Ground-state phase diagram of the Ising model on the triangular lattice

The infinite triangular lattice consists of the integer points (x, y), with metric R² = x² + xy + y². Each site has a spin σ = ±1, and H = Σ J σᵢσⱼ − Σ h σᵢ, counting each pair once, with couplings labelled by symmetry class.

class | R² | example | pairs per site
1 | 1 | (0,0) to (1,0) | 3
2 | 3 | (0,0) to (1,1) | 3

Bound the ground-state energy per site, E₀, for all real J₁, J₂ and h.

With spatial averages M = ⟨σ⟩ and C = ⟨σᵢσⱼ⟩, the energy per site is E = −hM + 3J₁C₁ + 3J₂C₂. An inequality that holds in every state of a small cluster can be averaged over all the cluster's symmetry images. That makes it a linear constraint on these moments in any configuration, periodic or not. Below, a, b, c, … are the values on a cluster's sites, in order, and brackets give the classes of their pairs. A star marks the image under reversal of all spins.

On the pair a (0,0), b (1,1) [in class 2], L₁ = ⟨(1−a)(1−b)⟩ = 1 − 2M + C₂ ≥ 0.
On (0,0), (1,0) [in class 1], L₂ = ⟨(1−a)(1−b)⟩ = 1 − 2M + C₁ ≥ 0.
On the triangle a (0,0), b (1,0), c (1,1) [ab, bc in class 1; ac in 2], ⟨(a−b+c)²⟩ = 3 − 4C₁ + 2C₂ ≥ 1, as the sum is odd, so L₃ = 1 − 2C₁ + C₂ ≥ 0.
On (2,0), (0,1), (1,2) [all pairs in class 2], (a+b+c)² ≥ 1 gives L₄ = 1 + 3C₂ ≥ 0.
On (0,0), (1,0), (0,1) [all pairs in class 1], (a+b+c)² ≥ 1 gives L₅ = 1 + 3C₁ ≥ 0.
On the centred triangle a (1,−1), b (−1,0), c (0,0), d (0,1) [ac, bc, cd in 1; ab, ad, bd in 2], ⟨(a+b−c+d−1)²⟩ = 5 − 4M − 6C₁ + 6C₂ ≥ 1, so L₆ = 2 − 2M − 3C₁ + 3C₂ ≥ 0.
On the sites of L₆, ⟨(a+b+c+d−1)²⟩ = 5 − 8M + 6C₁ + 6C₂ ≥ 1, so L₇ = 2 − 4M + 3C₁ + 3C₂ ≥ 0.
On the rhombus a (0,0), b (1,0), c (0,1), d (1,1) [ab, ac, bc, bd, cd in 1; ad in 2], ⟨(a+b+c+d−1)²⟩ = 5 − 8M + 10C₁ + 2C₂ ≥ 1, so L₈ = 2 − 4M + 5C₁ + C₂ ≥ 0.

These and their starred images, with the obvious 1 − C₂ ≥ 0, enclose a polytope with 10 vertices, listed here up to reversal. As E is linear, its least value at a vertex bounds E₀ from below.

vertex | k with Lₖ = 0 | M | C₁ | C₂ | E
I | 1, 2, 3, 6 | 1 | 1 | 1 | 3J₁ + 3J₂ − h
II | 4, 5, 7, 7*, 8, 8* | 0 | −1/3 | −1/3 | −J₁ − J₂
III | 1, 4, 6, 7 | 1/3 | 1/9 | −1/3 | (J₁ − 3J₂ − h)/3
IV | 2, 5, 8 | 1/3 | −1/3 | 1 | (9J₂ − 3J₁ − h)/3
V | 1, 2, 7, 8 | 1/2 | 0 | 0 | −h/2
VI | 3, 4, 6, 6* | 0 | 1/3 | −1/3 | J₁ − J₂

Periodic structures realize these:
I: σ = +1 everywhere.
II: σ = −1 only where y ≡ 0 mod 2 (2-site cell).
III: σ = −1 only where y ≡ 0 mod 3 (3-site cell).
IV: σ = −1 only where x − y ≡ 0 mod 3 (3-site √3×√3 cell).
V: σ = −1 only at (0,0), with periods (2,0), (0,2) (4-site 2×2 cell).
VI: σ = −1 only where y ≡ 0, 1 mod 4 (4-site cell).

As all 10 are realized, the bound is always exact. A realized vertex is a ground state wherever no adjacent vertex (in brackets) is lower:
I: h ≥ 0 (I*), h ≥ 4J₁ + 6J₂ (III), h ≥ 6J₁ (IV), h ≥ 6J₁ + 6J₂ (V), h ≥ 2J₁ + 4J₂ (VI).
II: 4J₁ ≥ h (III), 4J₁ + h ≥ 0 (III*), 12J₂ ≥ h (IV), 12J₂ + h ≥ 0 (IV*), 2J₁ + 2J₂ ≥ h (V), 2J₁ + 2J₂ + h ≥ 0 (V*).
III: 4J₁ + 6J₂ ≥ h (I), h ≥ 4J₁ (II), 6J₂ ≥ 2J₁ + h (V), 2J₁ + h ≥ 0 (VI).
IV: 6J₁ ≥ h (I), h ≥ 12J₂ (II), h ≥ 0 (IV*), 6J₁ ≥ 18J₂ + h (V).
V: 6J₁ + 6J₂ ≥ h (I), h ≥ 2J₁ + 2J₂ (II), 2J₁ + h ≥ 6J₂ (III), 18J₂ + h ≥ 6J₁ (IV).
VI: 2J₁ + 4J₂ ≥ h (I), 2J₁ + 4J₂ + h ≥ 0 (I*), 2J₁ + h ≤ 0 (III), h ≥ 2J₁ (III*).

The last table starts from the box in which each moment has its own range, and admits the Lₖ by cluster size. It counts the region's vertices and those that a structure realizes. The searches whose results were kept took under 0.01 s, with candidate clusters and inequalities already listed.

inequalities | vertices | realized | relative volume
none | 8 | 2 | 5.79
up to 2 sites | 5 | 2 | 1.93
up to 3 sites | 8 | 4 | 1.07
up to 4 sites | 10 | 10 | 1.00